Exactly solvable pieces for the SU(5) Heisenberg model on the J₁–J₂ face-centred cubic lattice, J = (1, 1/2)

SU(5) spins, each with five colours, sit on the infinite J₁–J₂ face-centred cubic lattice. Its 3D cell has one site (A), and A(1,0,0) is A shifted by (1,0,0) cells. Each cell's nine bonds form two symmetry classes:
class 1, J₁ = 1: A–A(1,0,0), A–A(0,1,0), A–A(0,0,1), A–A(1,−1,0), A–A(1,0,1), A–A(0,1,1) (first neighbours, making a connected net)
class 2, J₂ = 1/2: A–A(1,1,1), A–A(1,−1,1), A–A(1,−1,−1) (second neighbours, making separate nets)
H = Σ J Pᵢⱼ counts each bond once, and Pᵢⱼ swaps two sites' colours. Bound the ground-state energy per site, e.

Decimal bounds are rounded outwards (lower ones down, upper ones up). Gaps and percentages come from the printed numbers.

Let pₖ be the mean of ⟨P⟩ over class k. The classes have 6 and 3 bonds per site, so e = 6p₁ + (3/2)p₂. An operator inequality on a small piece, averaged over its symmetry copies, constrains p₁ and p₂ in any state. Minimizing e under such constraints gives a lower bound. A piece's sites are numbered as listed. The sum C of all swaps within a set equals Σ (column − row) over the boxes of its Young diagram, which has at most five rows, and subsets' diagrams combine by the Littlewood–Richardson rule. Diagrams are given by row lengths, in the order of the C terms.

Single bonds allow −1 ≤ p₁, p₂ ≤ 1, so e ≥ −15/2, with the optimum p = (−1, −1).

Stars.
(a) On the twelve-arm star {A, A(1,0,0), A(−1,0,0), A(0,1,0), A(0,−1,0), A(0,0,1), A(0,0,−1), A(1,−1,0), A(−1,1,0), A(1,0,1), A(−1,0,−1), A(0,1,1), A(0,−1,−1)}, P₁₂+P₁₃+P₁₄+P₁₅+P₁₆+P₁₇+P₁₈+P₁₉+P₁,₁₀+P₁,₁₁+P₁,₁₂+P₁,₁₃ = C(1…13) − C(2…13) has minimum −4, at [3⁴,1] [3⁴] (C = −10, −6), [4,3,3,2,1] [4,3,3,2] (C = −6, −2), [4,4,2,2,1] [4,4,2,2] (C = −4, 0) and others, and next −3. Its twelve bonds of class 1 give 12p₁ ≥ −4, which the last optimum's −12 violates.
(b) On the 18-arm star {A, A(1,0,0), A(−1,0,0), A(0,1,0), A(0,−1,0), A(0,0,1), A(0,0,−1), A(1,−1,0), A(−1,1,0), A(1,0,1), A(−1,0,−1), A(0,1,1), A(0,−1,−1), A(1,1,1), A(1,−1,1), A(1,−1,−1), A(−1,1,1), A(−1,1,−1), A(−1,−1,−1)}, the sum of the 18 swaps = C(1…19) − C(2…19) has minimum −4, at [5,5,4,4,1] [5,5,4,4] (C = 3, 7), [5³,3,1] [5³,3] (C = 5, 9), [6,4³,1] [6,4³] (C = 5, 9) and others, and next −3. Its twelve class-1 and six class-2 bonds give 12p₁ + 6p₂ ≥ −4, which the last optimum's −18 violates.
By (a) and (b), e = (1/4)(12p₁) + (1/4)(12p₁ + 6p₂) ≥ −1 − 1 = −2, now at p = (−1/3, 0).

Simplices.
(c) On the 6-site simplex {A, A(1,0,0), A(0,0,−1), A(1,−1,0), A(0,−1,−1), A(1,−1,−1)}, the sum of the 15 swaps = C(1…6) has minimum −9, at [2,1⁴], and next −5, at [2,2,1,1]. Its twelve class-1 and three class-2 bonds give 12p₁ + 3p₂ ≥ −9, which the last optimum's −4 satisfies.
They gain nothing, as p = (−1/3, 0) still satisfies all 4 inequalities kept for these pieces. The others aren't listed here.

Complete multipartite pieces.
(d) On the octahedron {A, A(1,1,1), A(1,0,0), A(0,1,1), A(0,1,0), A(1,0,1)}, P₁₃+P₁₄+P₁₅+P₁₆+P₂₃+P₂₄+P₂₅+P₂₆+P₃₅+P₃₆+P₄₅+P₄₆ = C(1…6) − C(5,6) − C(3,4) − C(1,2) has minimum −8, at [2,1⁴] [2] [1,1] [1,1] (C = −9, 1, −1, −1), up to swapping like groups of sites, and next −6, for example at [2,1⁴] [1,1] [1,1] [1,1] (C = −9, −1, −1, −1). Its twelve bonds of class 1 give 12p₁ ≥ −8, which the last optimum's −4 satisfies.
They gain nothing, as p = (−1/3, 0) still satisfies all 12 inequalities kept for these pieces. The others aren't listed here.

Pieces with weighted inner bonds gain nothing, as p = (−1/3, 0) still satisfies all 145 inequalities kept for these pieces, which aren't listed here.

Trial states give upper bounds.
A group of n sites, antisymmetrized in n colours, has P = −1 inside. Between groups of n and m sites with s colours in common, ⟨P⟩ = s/(nm).
Colour {A, A(0,−1,0), A(1,−1,0), A(0,−1,−1)} with 1,2,3,4, {A(0,0,1), A(0,0,2), A(−1,1,1), A(0,1,2)} with 1,2,3,5 and {A(0,0,6), A(−1,0,6), A(0,−1,6), A(0,0,7)} with 1,2,4,5, and repeat by (2,−1,−1), (1,0,2) and (1,−3,−1). Then p₁ = (17 × (−1) + 48 × 3/16 + 7 × 1/4)/72 = −25/288 and p₂ = (−1 + 30 × 3/16 + 5 × 1/4)/36 = 47/288, so e ≤ −53/192 < −0.2760.
Colour {A, A(0,1,0), A(−1,1,0), A(−1,0,−1), A(−1,1,−1)} with 1,2,3,4,5 and {A(−1,0,0), A(0,−1,0), A(0,0,1), A(−1,−1,0), A(0,−1,1)} with 1,2,3,4,5, and repeat by (2,−1,2), (1,2,1) and (1,−1,−1). Then p₁ = (16 × (−1) + 44 × 1/5)/60 = −3/25 and p₂ = (4 × (−1) + 26 × 1/5)/30 = 1/25, so e ≤ −33/50 = −0.66.
Random colours have e = 3/2, and the second state gains 54/25 on that.

Each row keeps the pieces above it, except in the last column. Gaps run from the exact fractions above to the −33/50 of the second state, relative to that gain.
pieces added | inequalities kept for these pieces (the strongest for each left side) | e ≥ | gap | e ≥ from these and single bonds
single bonds | 4 | −7.5000 | 317% | −7.5000
stars | 4 | −2.0000 | 62% | −2.0000
simplices | 4 | −2.0000 | 62% | −4.5000
complete multipartite pieces | 12 | −2.0000 | 62% | −4.0000
pieces with weighted inner bonds | 145 | −2.0000 | 62% | −4.1000
The last column also rests on:
  12p₁ + 4p₂ ≥ −8, from equal weights on the complete bipartite graph of 2 + 8 sites {A, A(1,0,0), A(0,1,0), A(0,0,−1), A(1,−1,0), A(1,0,1), A(0,1,1), A(0,−1,−1), A(1,1,1), A(1,−1,−1)}
  15p₁ + 3p₂ ≥ −10, from weights 1 (1–2, 1–3, 1–4, 1–5, 1–6, 1–7, 2–3, 2–4, 2–5, 2–6, 2–7, 3–4, 3–5, 3–6, 3–7, 5–6, 5–7, 6–7) on the 7-site piece {A, A(1,0,0), A(0,1,0), A(0,0,−1), A(1,0,1), A(0,1,1), A(1,1,1)}
  30p₁ + 9p₂ ≥ −21, from weights 3 (1–4, 1–5, 1–6, 1–7, 2–4, 2–5, 2–6, 2–7, 3–4, 3–5, 3–6, 3–7) and 1 (1–2, 1–3, 2–3) on the 7-site piece {A, A(1,0,0), A(0,1,0), A(0,0,−1), A(1,0,1), A(0,1,1), A(1,1,1)}
  for simplices, e = (1/2)(12p₁ + 3p₂) ≥ −9/2
  for complete multipartite pieces, e = (1/8)(12p₁) + (3/8)(12p₁ + 4p₂) ≥ −1 − 3 = −4
  for pieces with weighted inner bonds, e = (1/5)(15p₁ + 3p₂) + (1/10)(30p₁ + 9p₂) ≥ −2 − 21/10 = −41/10
Of the inequalities kept in all rows together, 158 aren't printed above, as no bound in the table needs them.

So −2.0000 ≤ e ≤ −0.6600. The second state leaves slack 64/25 in (a) and 14/5 in (b). Multiplied by 1/4 and 1/4, that is 48% and 52% of the gap of 67/50. With e ≤ −33/50, single bonds and the lettered inequalities force −0.334 ≤ p₁ ≤ 0.114; −0.894 ≤ p₂ ≤ 0.894.

Varying J₂ alone also uses:
  6p₂ ≥ −4, from equal weights on the six-arm star {A, A(1,1,1), A(1,−1,1), A(1,−1,−1), A(−1,1,1), A(−1,1,−1), A(−1,−1,−1)}
The bound is then a broken line:
J₂ | optimal p | e ≥
0 to 1 | (−1/3, 0) | −2
1 to 2 | (0, −2/3) | −2J₂